A copper complex with 15 nuclei, in a field

An electron spin 1/2 has H = 100 Sᶻ + Σ A S·I (model values, MHz) with 1 × ⁶³Cu (I = 3/2, A = 60), 4 × ¹⁴N (I = 1, A = 8), 4 × ³⁵Cl (I = 3/2, A = 6), 4 × ³⁵Cl (I = 3/2, A = 5) and 2 × ³¹P (I = 1/2, A = −15). Bound the lowest energy E at M = Sᶻ + Σ Iᶻ = −8, 0 and 6.

Bounds are rounded outwards (lower ones down, upper ones up), and the pieces' minima and the coefficients in Hψ/ψ are rounded down. Gains and percentages come from the printed bounds.

A star of bonds has no sign problem, so by Perron–Frobenius each group's total spin K is maximal in the lowest state, K = (3/2, 4, 6, 6, 1). Give each a piece A S·K + βSᶻ − μm, with m = Sᶻ + Kᶻ. These sum to H − μM if Σβ = 100 + 4μ, and then E ≥ μM + the sum of their minima. Their lower Breit–Rabi levels are −A/4 − μm − ½√(A²(K+½)² + 2Aβm + β²), or AK/2 ± β/2 − μm in the stretched states m = ±(K+½). With μ = 0, β = (95, 5, 0, 0, 0) gives E ≥ −108.308 − 22.007 − 21.000 − 17.500 − 7.500 = −176.315 at every M.

Barta's bound is E ≥ min Hψ/ψ for any ψ > 0, with the off-diagonal elements made negative. View a group as 2K qubits with n up, and take ψ = Π zⁿ. To the diagonal energy, flip-flops add −Σ|A|z(2K − n)/2 with the electron up, and −Σ|A|n/(2z) with it down.

M = −8. The basis state Sᶻ = −1/2, Kᶻ = (3/2, 4, −6, −6, −1) gives E ≤ −(100 + 60×3/2 + 8×4 − 6×6 − 5×6 + 15×1)/2 = −85.5. With μ = −2.6 the minima are:
  A = 60, β = 11, at m = 1: −15 + 2.6 − ½√(120² + 1320 + 11²) ≥ −75.331
  A = 8, β = 25, at m = −3/2: −2 − 3.9 − ½√(36² − 600 + 25²) ≥ −24.073
  A = 6, β = 32, at m = −7/2: −1.5 − 9.1 − ½√(39² − 1344 + 32²) ≥ −27.928
  A = 5, β = 28, at m = −7/2: −1.25 − 9.1 − ½√(32.5² − 980 + 28²) ≥ −25.016
  A = −15, β = −6.4, at m = −3/2 (stretched): −7.5 + 3.2 − 3.9 ≥ −8.200
So E ≥ −75.331 − 24.073 − 27.928 − 25.016 − 8.200 + 20.8 = −139.748. With z = (1.2, 0.93, 0.57, 0.43, 1), Hψ/ψ is at least:
  electron up, Σn = 10: −222.68 + 66n₁ + 7.72n₂ + 4.71n₃ + 3.575n₄, least at (0, 0, 0, 8, 2): −194.08
  electron down, Σn = 11: 36.5 − 55n₁ − 8.302n₂ − 8.264n₃ − 8.314n₄, least at (3, 0, 0, 8, 0): −195.012
So E ≥ −195.012 by Barta. Diagonalizing 1086 states certifies [−119.00, −118.99], with ⟨Kᶻ⟩ ≈ (0.66, −1.00, −2.95, −3.78, −0.71).

M = 0. The basis state Sᶻ = −1/2, Kᶻ = (3/2, 4, 2, −6, −1) gives E ≤ −(100 + 60×3/2 + 8×4 + 6×2 − 5×6 + 15×1)/2 = −109.5. With μ = −2 the minima are:
  A = 60, β = 14, at m = 1: −15 + 2 − ½√(120² + 1680 + 14²) ≥ −76.789
  A = 8, β = 22, at m = 1/2: −2 + 1 − ½√(36² + 176 + 22²) ≥ −23.114
  A = 6, β = 31, at m = −1/2: −1.5 − 1 − ½√(39² − 186 + 31²) ≥ −26.459
  A = 5, β = 30, at m = −3/2: −1.25 − 3 − ½√(32.5² − 450 + 30²) ≥ −23.656
  A = −15, β = −5, at m = −3/2 (stretched): −7.5 + 2.5 − 3 ≥ −8.000
So E ≥ −76.789 − 23.114 − 26.459 − 23.656 − 8.000 = −158.018. With z = (1.4, 1.4, 1.4, 1, 1), Hψ/ψ is at least:
  electron up, Σn = 18: −302.7 + 72n₁ + 9.6n₂ + 7.2n₃ + 5n₄, least at (0, 0, 4, 12, 2): −213.9
  electron down, Σn = 19: 36.5 − 51.429n₁ − 6.858n₂ − 5.143n₃ − 5n₄, least at (3, 8, 8, 0, 0): −213.795
So E ≥ −213.9 by Barta. Diagonalizing 2276 states certifies [−136.48, −136.47], with ⟨Kᶻ⟩ ≈ (1.01, 1.12, 0.14, −1.14, −0.81).

M = 6. The basis state Sᶻ = −1/2, Kᶻ = (3/2, 4, 6, −4, −1) gives E ≤ −(100 + 60×3/2 + 8×4 + 6×6 − 5×4 + 15×1)/2 = −126.5. With μ = −1.4 the minima are:
  A = 60, β = 34, at m = 1: −15 + 1.4 − ½√(120² + 4080 + 34²) ≥ −83.665
  A = 8, β = 16, at m = 5/2: −2 + 3.5 − ½√(36² + 640 + 16²) ≥ −21.910
  A = 6, β = 24, at m = 3/2: −1.5 + 2.1 − ½√(39² + 432 + 24²) ≥ −24.545
  A = 5, β = 24, at m = 1/2: −1.25 + 0.7 − ½√(32.5² + 120 + 24²) ≥ −21.480
  A = −15, β = −3.6, at m = −3/2 (stretched): −7.5 + 1.8 − 2.1 ≥ −7.800
So E ≥ −83.665 − 21.910 − 24.545 − 21.480 − 7.800 − 8.4 = −167.8. With z = (1.6, 1.9, 2.8, 3.6, 1), Hψ/ψ is at least:
  electron up, Σn = 24: −465.1 + 78n₁ + 11.6n₂ + 11.4n₃ + 11.5n₄, least at (0, 0, 12, 10, 2): −213.3
  electron down, Σn = 25: 36.5 − 48.75n₁ − 6.106n₂ − 4.072n₃ − 3.195n₄, least at (3, 8, 12, 2, 0): −213.852
So E ≥ −213.852 by Barta. Diagonalizing 1510 states certifies [−147.12, −147.11], with ⟨Kᶻ⟩ ≈ (1.20, 2.37, 2.45, 1.24, −0.88).

Each bound's distance from the upper end of E's enclosure, relative to that end's gain below the basis state. The last two bounds optimize a log ψ that is quadratic in the n's:
M | gain | pieces | Barta | quadratic, lower | quadratic, upper
−8 | 33.49 | 62% | 227% | −122.64 (11%) | −118.84 (0.45%)
0 | 26.97 | 80% | 287% | −141.30 (18%) | −136.28 (0.70%)
6 | 20.61 | 100% | 324% | −152.08 (24%) | −146.94 (0.82%)